Is there a complete gap above band 1 of a rectangular lattice with plane group p2mm?

An atom in the infinite continuum has H = −∇² + V with

V = −1.5 cos x + cos x cos y.

The coordinates are the phases bᵢ·r of the cell's reciprocal basis, so ∇² = ∂x² + 1.5∂y², with energies in units of ħ²b₁²/2m. Reciprocal vectors G = (h, j) have integer entries, and |G|² = h² + 1.5j². Bound Δ = min E₂(k) − max E₁(k), over the whole Brillouin zone of the primitive cell.

Bounds are rounded outwards (lower ones down, upper ones up), and squared distances are rounded up. Percentages and bounds on Δ come from the printed numbers, unless marked “before rounding” or “by slope”.

Term by term, V ≥ v = −(1.5×1 + 1×1) = −2.5. Treated as separate oscillators (uncertified), the wells give Δ ≈ 1.7.

well at (in units of π) | per primitive cell | V | curvatures κ | quanta √(2κ) | lowest level
(0, 1) | 1 | −2.50 | 1.50, 2.50 | 1.73, 2.24 | −0.52

Symmetry and time reversal leave 1/4 of the zone, a quadrilateral with corners Γ = (0, 0), X = (1/2, 0), Y = (0, 1/2) and S = (1/2, 1/2), where |k|² ≤ 5/8. Plane waves up to a cutoff give upper bounds. On the rest H(k) ≥ d(G) = (|G| − |k|max)² − 2.5. If every d exceeds 0.9, subtracting Σ V|G⟩⟨G|V/(d − 0.9) over them (Schur) gives a lower matrix, whose levels below 0.9 are lower bounds at every k. Where a coarse search puts the edges, the two matrices give:

G² up to | waves | least d | E₁ at S | E₂ at Y
4 | 11 | (√5.5 − 0.791)² − 2.5 ≈ −0.1 | ≤ −0.636, no lower bound | ≤ −0.016, no lower bound
9 | 23 | (√10 − 0.791)² − 2.5 ≈ 3.1 | [−0.750, −0.726] | [−0.0582, −0.0488]
17.5 | 51 | (√22 − 0.791)² − 2.5 ≈ 12.7 | [−0.734462, −0.734447] | [−0.051666, −0.051662]

With 51 waves, the symmetry points and corners show that Δ ≤ −0.051 + 0.735 = 0.684:

k | levels for V = 0 | E₁ | E₂
Γ | 0, 1 (×2) | [−0.877, −0.876] | [0.759, 0.760]
X | 1/4 (×2) | [−0.869, −0.868] | [0.581, 0.582]
Y | 3/8 (×2) | [−0.740, −0.739] | [−0.052, −0.051]
S | 5/8 (×4) | [−0.735, −0.734] | [−0.024, −0.023]

In between, use that H(k) − |k|² is affine in k. Cut the domain into six cells and freeze the lowest state of each centre. Its energy is at least E₁ and convex in k, so the corners prove E₁ ≤ −0.648:

corners | top Ritz value there
Γ, (0, 1/4), (1/4, 1/4) | −0.853, −0.806, −0.782
Γ, X, (1/4, 1/4) | −0.813, −0.799, −0.796
(0, 1/4), Y, (1/4, 1/4) | −0.801, −0.664, −0.777
(1/4, 1/4), Y, S | −0.754, −0.657, −0.648
(1/4, 1/4), X, (1/2, 1/4) | −0.780, −0.843, −0.797
(1/4, 1/4), (1/2, 1/4), S | −0.774, −0.793, −0.658

For E₂, cut the domain afresh, and in each cell add to the lower matrix a large multiple of the projector on the centre's lowest state. That has rank one, so the least eigenvalue μ is still at most E₂. For any point c, μ − |k − c|² is concave in k, so its least value at the corners bounds the whole cell. With rounded entries this gives E₂ ≥ −0.124:

corners | μ there | c | squared distance to c | least difference
Γ, (0, 1/4), (1/4, 1/4) | 0.740, 0.200, 0.212 | (0.1, 0.25) | 0.104, 0.010, 0.023 | 0.189
Γ, X, (1/4, 1/4) | 0.717, 0.524, 0.203 | (1/4, 1/4) | 0.157, 0.157, 0 | 0.203
(0, 1/4), Y, (1/4, 1/4) | 0.195, −0.119, 0.209 | Y | 0.094, 0, 0.157 | −0.119
(1/4, 1/4), Y, S | 0.159, −0.073, −0.045 | (0.22, 0.5) | 0.095, 0.049, 0.079 | −0.124
(1/4, 1/4), X, (1/2, 1/4) | 0.214, 0.574, 0.228 | (0.35, 0.25) | 0.010, 0.117, 0.023 | 0.204
(1/4, 1/4), (1/2, 1/4), S | 0.206, 0.223, −0.091 | S | 0.157, 0.094, 0 | −0.091

Conversely, E₁ ≥ −0.734462 at S and E₂ ≤ −0.051662 at Y, so Δ ≤ 0.682800. The slack is the distance to that, as a share of its size. Now bisect the worst cell repeatedly, each half keeping its parent's bound if that is better. Here the corner values and distances aren't rounded. For comparison, the last column uses only that √(E + 2.5) has slope at most 1 in k, with at least as many cells.

cells | max E₁ ≤ | min E₂ ≥ | Δ ≥ | slack | time | Δ ≥, by slope
2 + 2 | −0.542 | −0.179 | 0.363 | 47% | 13 ms | −1.714
6 + 6 | −0.648 | −0.123 | 0.525 | 23% | 57 ms | −0.755
24 + 24 | −0.723 | −0.055 | 0.668 | 2.2% | 0.2 s | 0.095
100 + 100 | −0.734380 | −0.051666 | 0.682714 | 0.013% | 1.1 s | 0.440

So 0.682714 ≤ Δ ≤ 0.682800, and the gap is complete. Before rounding, the cutoff's uncertainty in the two levels behind the upper bound makes up 20% of this interval. Discarding the cells whose bounds rule them out puts the maximum within 0.23 of S and the minimum within 0.011 of Y, up to symmetry, so the gap is indirect. The oscillator estimate is about 2.5 times the gap.

The same proof at other depths gives:

V scaled by | max E₁ | min E₂ | Δ
0.25 | [0.345, 0.347] | [0.342, 0.343] | [−0.005, −0.002]
0.5 | [0.016, 0.017] | [0.250, 0.252] | [0.233, 0.236]
0.75 | [−0.346, −0.345] | [0.115, 0.117] | [0.460, 0.463]
1 | [−0.734462, −0.734380] | [−0.051666, −0.051662] | [0.682714, 0.682800]

The gap opens between 0.25 and 0.5 times this depth.